A spin glass with local fields on the honeycomb lattice, repeating every 24 sites

The infinite honeycomb lattice consists of the integer points (x, y) with x − y not divisible by 3, with metric R² = x² + xy + y². Spins σ = ±1 have H = −Σ J σσ′ − Σ η σ, with bonds on the pairs at R² = 1. The couplings have periods (4,4) and (−3,6). A cell's sites are a (1,0), b (0,1), c (2,1), d (0,2), e (1,2), f (3,2), g (−1,3), h (1,3), i (2,3), j (4,3), k (−1,4), l (0,4), m (2,4), n (3,4), o (−2,5), p (0,5), q (1,5), r (3,5), s (−1,6), t (1,6), u (2,6), v (0,7), w (2,7), x (1,8). Two letters name a bond, which may cross into the next cell. Unless listed, J = 1 and η = 0.

Sample 1: J = −1 on bd, jn, mq; η = 1 on x; η = −2 on a, e, f, k; η = 2 on c, d, n, p.
Sample 2: J = −1 on eh, fx, ps; η = −1 on f, m; η = 1 on b, i; η = −2 on x; η = 2 on h.
Sample 3: J = −1 on ab, as, fx, gw, hl, jn, jo, kl, ko, lp, qt, tu; η = −1 on a, e, m, n, v, w; η = 1 on h, p, x; η = 2 on f, j, u.
Sample 4: J = −1 on ab, br, dg, fv, gk, jo, jx, kl, ko, tu; η = −1 on m, o, x; η = 1 on v; η = −2 on a, j, q, w; η = 2 on c, e.

Bound each sample's ground-state energy per cell, E₀, over all configurations of the infinite lattice.

Per cell, E = −S + 2W, where S is the sum of the strengths |J| and |η|, and W is that sum over the broken (positive) terms. A loop with a negative product of J, or a path [a…b] with a negative product of J and its two end fields, must break one of these terms. If such loops and paths are weighted so that those through each term add to at most its strength, their total weight is at most W. Those tried here repeat no letter, paths have at most 6 terms, and loops must close in the infinite lattice.

Sample 1 has S = 53. Its shortest candidates have 3 terms ([ce], [de], [fx]), and the best weights give W ≥ 3. Breaking ce, de, fx in every cell would pay for these, but gives [asc] no break. Allowing up to 4, 5, 6 terms (9, 19, 48 candidates) gives 7, 17/2, 9.
The certificate puts weight 1 on [ce], [de], [asp], [cvf], [dgk], [klp], [abrn]; 1/2 on [fx], [njx], [fimn], fimnjx. So E₀ ≥ −53 + 2·9 = −35.
Setting σ = +1 only on d, m, n breaks de, dg, im, nr, c, p, x (a single letter is a field), so W = 9 and E₀ = −35. The shortest loops and paths proved 33% of W. A ground state can break terms with spare strength only at zero density, and here these are ao, bd, cs, eh, gw, hi, hl, jo, ko, mq, pq, qt, ru, tu, tv, uw, wx.

Sample 2 has S = 44. Its shortest candidates have 3 terms ([fi], [fx], [im]), and the best weights give W ≥ 2. Breaking f, i in every cell would pay for these, but gives [him] no break. Allowing up to 4, 5, 6 terms (5, 8, 22 candidates) gives 2, 3, 6.
The certificate puts weight 1/2 on [fi], [fx], [him], aoklps, cspqtv, cehifv, dehlkg, fvtuwx, [bdgwx], [baojx], [hlpqm], [imnjx]. So E₀ ≥ −44 + 2·6 = −32.
Setting σ = +1 only on h breaks fx, hi, hl, ps, b, i, so W = 6 and E₀ = −32. The shortest loops and paths proved 33% of W. Strength is spare on ab, as, bd, br, ce, cs, de, gk, gw, jn, jo, ko, mn, mq, nr, qt, ru, tu, uw, h.

Sample 3 has S = 51. Its shortest candidates have 3 terms ([eh], [fv], [fx], [uw], [wx]), and the best weights give W ≥ 4. Breaking eh, fv, uw, x in every cell would pay for these, but gives [fim] no break. Allowing up to 4, 5, 6 terms (11, 37, 64 candidates) gives 6, 15/2, 9.
The certificate puts weight 1 on [fx]; 1/2 on [eh], [fv], [uw], [him], [jxw], [nru], [abde], [ascv], [fvtu], abrnjo, bdgwur, cspqtv, gkojxw, [jnmqp], [mihlp], [nmqtu]. So E₀ ≥ −51 + 2·9 = −33.
Setting σ = +1 only on a, j, l, o, u, w, x breaks jo, qt, ru, a, f, h, p, w, so W = 9 and E₀ = −33. The shortest loops and paths proved 44% of W. Strength is spare on ao, as, ce, de, dg, eh, fi, gk, hl, kl, ko, lp, ps, j.

Sample 4 has S = 52. Its shortest candidates have 3 terms ([jo], [jx]), and the best weights give W ≥ 2. Breaking jo, jx in every cell would pay for these, but gives [asc] no break. Allowing up to 4, 5 terms (6, 17 candidates) gives 4, 5.
The certificate puts weight 1 on [jx], [jo], [asc], [qtv], [ehim]. So E₀ ≥ −52 + 2·5 = −42.
Setting σ = +1 only on b, c, d, e, k, t, v breaks cs, eh, jo, jx, qt, so W = 5 and E₀ = −42. The shortest loops and paths proved 40% of W.

All this took 0.2 s.